Thermal correlation of the spin-½ Ising model in a tilted field on the square lattice with two types of bond at T = 8

The infinite square lattice has sites A and B in each cell (x,y). With a bare letter meaning cell 0, the bonds of type 1 are the translates of A–A(0,1), A–B and B–B(0,1); those of type 2 are the translates of A–B(−1,0). Each site has Pauli matrices X, Y, Z, and H is the sum of −ZᵢZⱼ over bonds of type 1, (1/2) ZᵢZⱼ over bonds of type 2 and −Xᵢ − 2 Zᵢ over sites. Bound ⟨Z₁Z₂⟩, where spin 1 is on A and spin 2 is on A(0,1), in any equilibrium state at temperature T = 8 that has all of H's symmetries.

Bounds are rounded outwards (lower ones down, upper ones up), unless marked "about". Gaps come from the printed numbers.

In equilibrium no local operator a can lower the free energy, which gives the energy–entropy balance ⟨a†[H,a]⟩/T ≥ ⟨a†a⟩ ln(⟨a†a⟩/⟨aa†⟩). The right side is convex, and so at least its tangent (1 + t)⟨a†a⟩ − c⟨aa†⟩ whenever c ≥ eᵗ.

Number the nearby sites 3 = A(0,−1), 4 = B, 5 = B(−1,0), 6 = A(0,2), 7 = B(0,1), 8 = B(−1,1). Then [H, X₁] = −2iY₁Z₂ − 2iY₁Z₃ − 2iY₁Z₄ + iY₁Z₅ − 4iY₁ and [H, Z₁] = 2iY₁, and so on. Symmetry, with complex conjugation, reduces the averages needed below to m₁ = ⟨Z₁Z₂⟩, m₂ = ⟨Z₁⟩, m₃ = ⟨X₁⟩, m₄ = ⟨Z₁Z₄⟩, m₅ = ⟨Z₁Z₅⟩, m₆ = ⟨Z₁Z₂Z₃⟩, m₇ = ⟨Z₁Z₂Z₄⟩, m₈ = ⟨Z₁Z₂Z₅⟩, m₉ = ⟨Z₂Z₃⟩, m₁₀ = ⟨Z₂Z₄⟩, m₁₁ = ⟨Z₂Z₅⟩ and m₁₂ = ⟨X₁Z₂⟩. Each inequality is scaled to whole numbers.

For a lower bound:
a = X₂ + iY₂ + Z₁X₂ + iZ₁Y₂ has ⟨a†a⟩ = 4 − 4m₁, ⟨aa†⟩ = 4 + 4m₁ + 8m₂ and ⟨a†[H,a]⟩ = −24 + 32m₁ − 12m₂ + 8m₃ + 8m₄ − 4m₅ + 8m₆ + 8m₇ − 4m₈ − 8m₉ − 8m₁₀ + 4m₁₁, and with t = −1/8, c = 23/26 gives −77 + 287m₁ + 145m₂ + 26m₃ + 26m₄ − 13m₅ + 26m₆ + 26m₇ − 13m₈ − 26m₉ − 26m₁₀ + 13m₁₁ ≥ 0.
a = X₂ − iY₂ − Z₁X₂ + iZ₁Y₂ has ⟨a†a⟩ = 4 − 4m₁, ⟨aa†⟩ = 4 + 4m₁ − 8m₂ and ⟨a†[H,a]⟩ = 8 + 12m₂ + 8m₃ + 8m₄ − 4m₅ − 8m₆ − 8m₇ + 4m₈ − 8m₉ − 8m₁₀ + 4m₁₁, and with t = 1, c = 11/4 gives 8 + 38m₁ − 41m₂ + 2m₃ + 2m₄ − m₅ − 2m₆ − 2m₇ + m₈ − 2m₉ − 2m₁₀ + m₁₁ ≥ 0.
a = X₁X₂ + iX₁Y₂ + iY₁X₂ − Y₁Y₂ has ⟨a†a⟩ = 4 + 4m₁ − 8m₂, ⟨aa†⟩ = 4 + 4m₁ + 8m₂ and ⟨a†[H,a]⟩ = −32 − 16m₁ + 40m₂ + 8m₃ + 16m₄ − 8m₅ − 16m₆ − 16m₇ + 8m₈ + 16m₉ + 16m₁₀ − 8m₁₁ − 8m₁₂, and with t = −1, c = 3/8 gives −5 − m₁ + 16m₂ + 2m₃ + 4m₄ − 2m₅ − 4m₆ − 4m₇ + 2m₈ + 4m₉ + 4m₁₀ − 2m₁₁ − 2m₁₂ ≥ 0.
Added with weights 1, 5, 4, these make −57 + 473m₁ + 4m₂ + 44m₃ + 52m₄ − 26m₅ − 20m₉ − 20m₁₀ + 10m₁₁ − 8m₁₂ ≥ 0. As no m exceeds 1 in size, m₁ ≥ −127/473, about −0.268.

For an upper bound:
a = X₂ + iY₂ − Z₁X₂ − iZ₁Y₂ has ⟨a†a⟩ = 4 + 4m₁ − 8m₂, ⟨aa†⟩ = 4 − 4m₁ and ⟨a†[H,a]⟩ = −8 + 4m₂ + 8m₃ + 8m₄ − 4m₅ − 8m₆ − 8m₇ + 4m₈ + 8m₉ + 8m₁₀ − 4m₁₁ − 8m₁₂, and with t = 1/2, c = 5/3 gives −2 − 76m₁ + 75m₂ + 6m₃ + 6m₄ − 3m₅ − 6m₆ − 6m₇ + 3m₈ + 6m₉ + 6m₁₀ − 3m₁₁ − 6m₁₂ ≥ 0.
a = X₂ − iY₂ + Z₁X₂ − iZ₁Y₂ has ⟨a†a⟩ = 4 + 4m₁ + 8m₂, ⟨aa†⟩ = 4 − 4m₁ and ⟨a†[H,a]⟩ = 24 + 32m₁ + 60m₂ + 8m₃ + 8m₄ − 4m₅ + 8m₆ + 8m₇ − 4m₈ + 8m₉ + 8m₁₀ − 4m₁₁ + 8m₁₂, and with t = 3/2, c = 9/2 gives 22 − 48m₁ − 25m₂ + 2m₃ + 2m₄ − m₅ + 2m₆ + 2m₇ − m₈ + 2m₉ + 2m₁₀ − m₁₁ + 2m₁₂ ≥ 0.
Added with weights 1, 3, these make 64 − 220m₁ + 12m₃ + 12m₄ − 6m₅ + 12m₉ + 12m₁₀ − 6m₁₁ ≥ 0. As no m exceeds 1 in size, m₁ ≤ 31/55, about 0.564.

Imposing this for every a on k connected sites, at 12 equally spaced t up to ±0.6875, with stationarity and positive density matrices on k + 1 sites, is a semidefinite program. Gaps are relative to the last interval's midpoint, 0.225.
k | shapes of k sites | unknown averages | m₁ ≥ | m₁ ≤ | gap | time
1 | 1 | 14 | −0.403 | 0.998 | 623% | 0.1 s
2 | 3 | 83 | 0.114 | 0.346 | 103% | 0.6 s
3 | 4 | 757 | 0.170 | 0.279 | 48% | 23 s

At k = 3, the range is [−0.861, 0.952] without the balance inequalities, [0.157, 0.952] with only the negative t, [0.102, 0.285] with only the positive t, and [0.164, 0.315] with four t up to ±0.5625. Leaving out stationarity gives [0.166, 0.284]. At other temperatures, with the t spaced to suit, it is [0.033, 0.038] at T = 32, [0.072, 0.091] at T = 16, [0.451, 0.809] at T = 4 and [0.830, 0.952] at T = 2.